A particle in a polyiamond of 22 triangles

·· ▲A ·· ▲B ·· ·· ·· ·· ··
·· ▼C ▲D ▼E ▲F ▼G ·· ·· ··
·· ·· ▼H ▲I ▼J ▲K ▼L ▲M ▼N
▲O ▼P ▲Q ▼R ▲S ▼T ▲U ▼V ··

These equilateral triangles of side 1 are joined along their common edges. Bound the lowest eigenvalue λ₁ of the continuum −∇² with hard walls. Where is the particle?

Bounds are rounded outwards (lower ones down, upper ones up), and the tabulated levels μ are rounded down. Gaps come from the printed bounds.

The area is 11√3/2, so Faber–Krahn gives λ₁ ≥ 1.907. Along the three lattice directions, chord lengths ℓ are at most (4, 4, 3) in I, J and R; (4, 3, 3) in F; (4, 4, 2) in H, K, S, T and U. Each chord costs at least π²/ℓ², |∇ψ|² is 2/3 of the three squared derivatives' sum, and no triangle, listed or not, has a smaller Σ1/ℓ² than the first, so λ₁ ≥ (2π²/3)(1/16 + 1/16 + 1/9) ≥ 1.553.

Crouzeix–Raviart functions are linear on each triangle and match only at edge midpoints. Their lowest level μ obeys μu = 16u − 4s, where s sums u over the other edges of an edge's two triangles. By Collatz–Wielandt, the largest s/u for any positive u on the 24 inner edges bounds μ from below:

edge | u | s | s/u ≤
AC | 10 | 33 | 3.300
BE | 37 | 55 + 69 = 124 | 3.352
CD | 33 | 10 + 55 + 46 = 111 | 3.364
DE | 55 | 37 + 33 + 46 + 69 = 185 | 3.364
DH | 46 | 33 + 55 + 65 = 153 | 3.327
EF | 69 | 37 + 55 + 48 + 92 = 232 | 3.363
FG | 48 | 69 + 92 = 161 | 3.355
FJ | 92 | 69 + 48 + 97 + 95 = 309 | 3.359
HI | 65 | 46 + 97 + 75 = 218 | 3.354
IJ | 97 | 92 + 65 + 75 + 95 = 327 | 3.372
IR | 75 | 65 + 97 + 41 + 49 = 252 | 3.360
JK | 95 | 92 + 97 + 58 + 73 = 320 | 3.369
KL | 58 | 95 + 73 + 27 = 195 | 3.363
KT | 73 | 95 + 58 + 49 + 42 = 244 | 3.343
LM | 27 | 58 + 14 + 18 = 90 | 3.334
MN | 14 | 27 + 18 = 45 | 3.215
MV | 18 | 27 + 14 + 18 = 59 | 3.278
OP | 5 | 14 | 2.800
PQ | 14 | 5 + 41 = 46 | 3.286
QR | 41 | 75 + 14 + 49 = 138 | 3.366
RS | 49 | 75 + 41 + 49 = 165 | 3.368
ST | 49 | 73 + 49 + 42 = 164 | 3.347
TU | 42 | 73 + 49 + 18 = 140 | 3.334
UV | 18 | 18 + 42 = 60 | 3.334

So μ ≥ 16 − 4×327/97 = 244/97, from IJ. Liu's bound 1/λ₁ ≤ 1/μ + (0.1893h)² allows for what such functions miss on triangles of side h. With h = 1 it gives λ₁ ≥ 2.307. From above, take a continuous piecewise linear ψ with these values on the lattice with h = 1/2, where dots lie on the wall:

         ·       ·
       ·   ·   ·   ·
     ·   1   ·   4   ·   ·   ·
       ·   4   8   9   5   ·
         ·   8  14  13   ·   ·   ·   ·   ·
           ·  11  18  16  10   6   2   ·
     ·   ·   ·  13  18  16  11   5   ·
   ·   0   1   5  10  11   9   5   ·
 ·   ·   ·   ·   ·   ·   ·   ·   ·

With Σψ² = 2721 and Σψψ′ = 6440 over neighbouring pairs, λ₁ ≤ 32(8163 − 6440)/(8163 + 6440) ≤ 3.776. On finer meshes, the same two methods give:

h | edges | μ | lower | upper | gap/upper | time
1/2 | 114 | 3.0126 | 2.933 | 3.769 | 22% | 10 ms
1/4 | 492 | 3.1889 | 3.166 | 3.465 | 8.6% | 20 ms
1/8 | 2040 | 3.259 | 3.253 | 3.368 | 3.4% | 40 ms
1/16 | 8304 | 3.2886 | 3.287 | 3.333 | 1.4% | 0.3 s (also bounding λ₂ to λ₅)

Given λ₂ ≥ 5.65 from the last mesh, Lehmann–Goerisch with 1953 quartic functions narrows this to 3.30950 ≤ λ₁ ≤ 3.30975.

From the largest down, the probabilities in the best trial state, and in brackets those of the Crouzeix–Raviart eigenvector at h = 1 (both uncertified), are J 18.8% (19.4%), I 15.5% (13.9%), K 14.0% (12.5%), T 10.0% (6.6%), F 7.5% (11.2%), R 7.3% (7.0%), E 4.9% (6.6%), S 4.8% (3.4%), H 4.3% (4.5%), D 4.1% (4.4%), L 2.6% (2.8%), U 2.0% (1.4%) and the other ten together 4.2% (6.3%).